Zero-energy scattering off a soft barrier

(a) In three dimensions H = −∇² + V (ħ²/2m = 1), with V = 36 − 12r³ for r < 1 and V = 0 beyond. The regular zero-energy solution with ℓ = 0 has the radial part 1 − a/r outside. Enclose a.
(b) The regular zero-energy solution with ℓ = 1 has the radial part r(1 − a/r³) outside. The rest is as in (a).

Bounds are rounded outwards (lower ones down, upper ones up). Gaps and percentages come from the rounded numbers as printed.

(a) Write that part as f. Then f + Kf = 1, where K takes each rⁿ in Vf to (n + 3 − rⁿ⁺²)/((n + 2)(n + 3)). K is positive for the product (f, g) = ∫Vfg r²dr, and a = (1, (1 + K)⁻¹1). The Born terms are mₖ = (1, Kᵏ1).

m₀ = (1, 1) = 12 − 2 = 10. As K ≥ 0, a ≤ 10.

K1 = 78/5 − 6r² + 2r⁵/5, so m₁ = (1, K1) = 936/5 − 216/5 − 156/5 + 54/5 − 24/55 = 6774/55. Schwinger's a ≥ 2(1, g) − (g, (1 + K)g) with constant g gives a ≥ m₀²/(m₀ + m₁) = 10²/(7324/55) = 1375/1831 > 0.750.

m₂ = (K1, K1) = 73008/25 − 33696/25 − 12168/25 + 1296/7 + 8424/25 − 1512/25 − 3744/275 + 1584/325 − 3/25 = 38501517/25025. The same step on m₀ − a = (1, K(1 + K)⁻¹1) gives a ≤ m₀ − m₁²/(m₁ + m₂) = 10 − (6774/55)²/(41583687/25025) < 0.872.

So 0.750 ≤ a ≤ 0.872, a gap of 15% of a itself. Numerically (uncertified) a ≈ 0.8068. On the same scale the lower bound misses it by 7.0%, and the upper bounds 10.000 and 0.872 by 1139% and 8.1%. The partial sums of the Born series Σ(−1)ᵏmₖ are 10.0, −113 and 1425, and it diverges, since its terms have begun to grow.

(b) Write that part as rf. Then f + Kf = 1, where K takes each rⁿ in Vf to ((n + 5)/3 − rⁿ⁺²)/((n + 2)(n + 5)). K is positive for the product (f, g) = (1/3)∫Vfg r⁴dr, and a = (1, (1 + K)⁻¹1).

m₀ = (1, 1) = 12/5 − 1/2 = 19/10. As K ≥ 0, a ≤ 19/10 = 1.9.

K1 = 26/5 − 18r²/5 + 3r⁵/10, so m₁ = (1, K1) = 312/25 − 216/35 − 13/5 + 9/5 − 6/65 = 12322/2275. Schwinger's a ≥ 2(1, g) − (g, (1 + K)g) with constant g gives a ≥ m₀²/(m₀ + m₁) = (19/10)²/(33289/4550) = 32851/66578 > 0.493.

m₂ = (K1, K1) = 8112/125 − 11232/175 − 338/25 + 432/25 + 468/25 − 162/25 − 24/25 + 81/125 − 1/50 = 28667/1750. The same step on m₀ − a = (1, K(1 + K)⁻¹1) gives a ≤ m₀ − m₁²/(m₁ + m₂) = 19/10 − (12322/2275)²/(495891/22750) < 0.555.

So 0.493 ≤ a ≤ 0.555, a gap of 12% of a itself. Numerically (uncertified) a ≈ 0.5314. On the same scale the lower bound misses it by 7.2%, and the upper bounds 1.900 and 0.555 by 258% and 4.4%. The partial sums of the Born series Σ(−1)ᵏmₖ are 1.90, −3.52 and 12.9, and it diverges, since its terms have begun to grow.